Onsager's bound for 85 line charges in an anisotropic harmonic trap

85 classical line charges (or point vortices) move in a plane: 50 of kind A (charge q = 1), 25 of kind B (charge q = 3) and 10 of kind C (charge q = 6). A pair at distance r has the energy −qq′ ln r, and the trap gives each particle q(x² + 16y²)/2. Enclose the lowest energy E₀.

Bounds are rounded outwards (lower ones down, upper ones up). Gaps come from the printed bounds.

Onsager's idea is to smear each charge over a disc of radius a. By Newton's theorem that can only lower the repulsions, and it adds the self-energy q²(1/8 − ½ ln a). The result is a charged fluid, whose energy is convex in its density, so it can't lie below the fluid's equilibrium.

The fluid. A uniform ellipse with charge Q = 185 and semi-axes X, Y has the inner field 2Q(x/X, y/Y)/(X + Y). To cancel the trap it needs X(X + Y) = 370 and Y(X + Y) = 185/8. So (X + Y)² = 3145/8, X = 18.6611 and Y = 1.1663. Its energy is Q²[3/8 − ½ ln((X + Y)/2)] = 34225[3/8 − ¼ ln(3145/32)] = −26420.27.

Smearing also raises a particle's trap energy by (17/8)qa². The two costs are least at a² = (2/17)q, when the disc has the fluid's density, and then total q²(3/8 − ½ ln a). The table uses the unrounded a.
kind | a | cost each | cost in all
A | 0.343 | 0.91002 | 45.50
B | 0.5941 | 5.71827 | 142.96
C | 0.8402 | 16.63476 | 166.35
Subtracting 354.81 gives E₀ ≥ −26775.08.

The best of 300 numerical descents gives −26775.08 ≤ E₀ ≤ −26771.93. Smearing adds 18.68 to each of its second moments Σqx², which the table compares with the fluid's.
axis | fluid's edge | farthest particle | fluid's moment | crystal's | smeared crystal's
x | 18.66 | 18.12 | 16106 | 16076 | 16095
y | 1.17 | 0.92 | 62.91 | 44.95 | 63.63

Overlapping discs account for 6.9% of the gap (uncertified, from unrounded values): 28 AA pairs within 0.69, the closest at 0.53 (0.9%); 44 AB pairs within 0.94, the closest at 0.75 (2.1%); 30 AC pairs within 1.18, the closest at 1.04 (1.4%); 15 BB pairs within 1.19, the closest at 1.02 (1.3%); 10 BC pairs within 1.43, the closest at 1.29 (1.0%) and 2 CC pairs within 1.68, the closest at 1.54 (0.2%). The rest is the smeared crystal's energy above the fluid's. Relative to Σq² = 635, the gap is 0.50%. Other shapes, each at its best size, do no better:
smearing | lower bound | gap
hollow rings | −26805.8 | 5.3%
Gaussian clouds | −26787.4 | 2.4%
discs of one radius, 0.635 | −26802.4 | 4.8%